21 spin-polarized electrons on Haldane's sphere at 2l = 32 with gate-screened repulsion

N = 21 spin-polarized electrons share the 33 orbitals of one Landau level on a sphere, a finite shell with l = 16. That is the value 2l = (5/3) N − 3 of the Read–Rezayi ν = 3/5 state. With n_m the number of pairs of angular momentum 2l − m (m odd), and Haldane's pseudopotentials V_m as coefficients,
H = 0.249 n₁ + 0.1062 n₃ + 0.0652 n₅ + 0.0463 n₇ + 0.0358 n₉ + 0.0292 n₁₁ + 0.0248 n₁₃ + 0.0217 n₁₅ + 0.0194 n₁₇ + 0.0177 n₁₉ + 0.0165 n₂₁ + 0.0155 n₂₃ + 0.0148 n₂₅ + 0.0143 n₂₇ + 0.014 n₂₉ + 0.0138 n₃₁.
These are the rounded values for 1/r − 1/√(r² + 16) (in units of e²/εℓ) in the n = 0 Landau level, with r the chord in magnetic lengths ℓ and radius √16. There is no neutralizing background. Bound the ground-state energy E.

Bounds are rounded outwards (lower ones down, upper ones up), and the certificate's constant down. Gaps come from the printed numbers.

The 16 numbers n_m ≥ 0 sum to 210. Spread evenly over the pair states they give 13.856, the mean energy of all 3.5×10⁸ states. The occupations 011111100000111111111100000111110 of the L_z orbitals give E ≤ 13.018. An unrestricted determinant (0.3 s) gives E ≤ 12.836. Gaps to the best upper bound are given as shares of the 1.020 gained below that mean.

Minimizing ⟨H⟩ over mean n_m, under conditions that every state obeys, bounds E from below. The rank-k density multipole has the square G_k = 21 + 2 Σ R_k(m) n_m ≥ 0, where the 6j symbol in R_k(m) = 33(−1)^m{16 16 32−m; 16 16 k} makes it a polynomial in x = (32 − m)(33 − m)/544 − 1: R₁ = x, R₂ = (1632 x² + 3 x − 544)/1085. The twelve holes form h_m = n_m − (3/11) w_m ≥ 0 pairs in a channel of w_m states, so n₁ ≥ 189/11, n₃ ≥ 177/11, n₅ ≥ 15 and so on.
With G₁ alone, the minimum 6.975 has n₉ ≈ 127.87 and n₁₁ ≈ 82.13, where R₁ ≈ 0.015, −0.151 and G₁ = 0. Dually, with rounded multipliers, every V_m ≥ 0.0352 + 0.0399 R₁, and Σ R_k n_m ≥ −10.5, so E ≥ 210·0.0352 − 10.5·0.0399 ≥ 6.973.
With G₁ and G₂ alone, the minimum 9.016 has n₅ ≈ 51.30, n₇ ≈ 107.14 and n₃₁ ≈ 51.56, where R₂ ≈ −0.272, −0.444, 0.989 and G₁ = G₂ = 0. Dually, again with rounded multipliers, every V_m ≥ 0.0479 + 0.0675 R₁ + 0.0334 R₂, so E ≥ 210·0.0479 − 10.5·0.1009 ≥ 8.999.
With G₁, …, G₃ alone, the minimum 10.684 has n₃ ≈ 41.58, n₅ ≈ 67.32, n₁₇ ≈ 52.76 and n₁₉ ≈ 48.35, where R₃ ≈ −0.360, −0.441, 0.405, 0.265 and G₁ = G₂ = G₃ = 0.
With G₁, …, G₄ alone, the minimum 11.244 has n₃ ≈ 73.92, n₅ ≈ 9.09, n₁₃ ≈ 72.07, n₁₅ ≈ 32.39 and n₃₁ ≈ 22.53, where R₄ ≈ −0.421, −0.109, 0.078, −0.178, 0.963 and G₁ = G₂ = G₃ = G₄ = 0.
Each row gives the bound, and the multipole that its minimum violates most, both from unrounded n_m.
conditions | E ≥ | gap | worst multipole | time
G_k, k ≤ 1 | 6.975 | 575% | G₂ = −184 | <1 ms
G_k, k ≤ 2 | 9.016 | 375% | G₃ = −185 | <1 ms
G_k, k ≤ 3 | 10.684 | 211% | G₄ = −109 | 1 ms
G_k, k ≤ 4 | 11.244 | 156% | G₅ = −109 | 2 ms
G_k, k ≤ 5 | 11.912 | 91% | G₆ = −48 | 2 ms
G_k, k ≤ 6 | 12.044 | 78% | G₁₅ = −44 | 2 ms
G_k, k ≤ 8 | 12.044 | 78% | G₁₅ = −44 | 3 ms
G_k, k ≤ 10 | 12.051 | 77% | G₁₅ = −43 | 4 ms
G_k, k ≤ 12 | 12.077 | 74% | G₁₃ = −47 | 7 ms
G_k, k ≤ 16 | 12.183 | 64% | G₂₅ = −5.5 | 10 ms
G_k, k ≤ 20 | 12.183 | 64% | G₂₅ = −5.5 | 20 ms
G_k, k ≤ 28 | 12.189 | 63% | G₃₁ = −0.68 | 40 ms
G_k, k ≤ 32 | 12.190 | 63% | all ≥ 0 | 30 ms
all G_k, holes | 12.472 | 36% | all ≥ 0 | 70 ms
Onsager's choice, subtracting the potential's own multipole expansion, gives 10.127 (gap 266%).

A rounded certificate for the full linear program subtracts
0.04678 G₁ + 0.03355 G₂ + 0.01676 G₃ + 0.00489 G₄ + 0.0003 G₁₄ + 0.00117 G₁₅ + 0.00062 G₁₆ + 0.00077 G₁₇ + 0.00099 G₂₇ + 0.06827 h₁ + 0.00141 h₉ + 0.00001 h₁₁ + 0.00031 h₂₁ + 0.00069 h₂₃ + 0.00089 h₂₅
from H, leaving the constant −1.022076 and pair energies ≥ 0.064237. So E ≥ 210·0.064237 − 1.022076 ≥ 12.467. The best trial state's excess of 0.369 over that sits, by unrounded values, in h₁ (40%), G₂ (18%), G₃ (17%), G₁ (9%) and G₄ (7%), with the other 9% in smaller terms. The unrounded certificate, which isn't printed, proves the stronger 12.472.

For cubic O, O†O + OO† has no three-body part, so it constrains the n_m too. Its positivity for O = a†a†a† (T1: 43 blocks up to 6×6, 0.1 s) gives 12.476 (gap 35%). Adding O = a†a†a (T2: 47 blocks up to 16×16, 0.4 s) gives 12.546 (gap 28%). In all, 12.546 ≤ E ≤ 12.836, with the lower bound from the run with T2, whose own certificate isn't printed.

The mean n_m for m ≤ 19 at each optimum, and the structure factor from all the unrounded n_m (uncertified):
m | x | spread evenly | linear program | + T1, T2 | best trial
1 | 0.82 | 25.06 | 17.18 | 17.18 | 19.34
3 | 0.60 | 23.47 | 22.88 | 27.87 | 25.27
5 | 0.39 | 21.88 | 37.40 | 25.56 | 25.98
7 | 0.19 | 20.28 | 15.75 | 19.69 | 19.97
9 | 0.01 | 18.69 | 12.82 | 16.51 | 15.88
11 | −0.15 | 17.10 | 11.73 | 16.20 | 15.64
13 | −0.30 | 15.51 | 15.55 | 16.43 | 16.76
15 | −0.44 | 13.92 | 24.92 | 15.59 | 16.63
17 | −0.56 | 12.33 | 14.83 | 13.56 | 14.28
19 | −0.67 | 10.74 | 9.58 | 10.99 | 10.85
G_k/21 for k = 1, …, 12, linear program: 0, 0, 0, 0, 0.32, 2.29, 0.33, 0.01, 0.43, 0.55, 0.57, 0.99.
+ T1, T2: 0.00, 0.01, 0.05, 0.15, 0.50, 1.15, 0.76, 0.64, 0.57, 0.50, 0.43, 0.36.
Best trial: 0.03, 0.09, 0.17, 0.26, 0.34, 1.25, 0.45, 0.48, 0.49, 0.51, 0.46, 0.44.

Adding ⟨H⟩ ≤ 12.836 and extremizing each quantity proves that every ground state has 17.18 ≤ ⟨n₁⟩ ≤ 20.77, 18.60 ≤ ⟨n₃⟩ ≤ 32.98, 3.29 ≤ ⟨G₆⟩ ≤ 35.43 and G₁ ≤ 5.24. As L(L + 1) = 272 G₁, its angular momentum is L ≤ 37, out of a possible 126.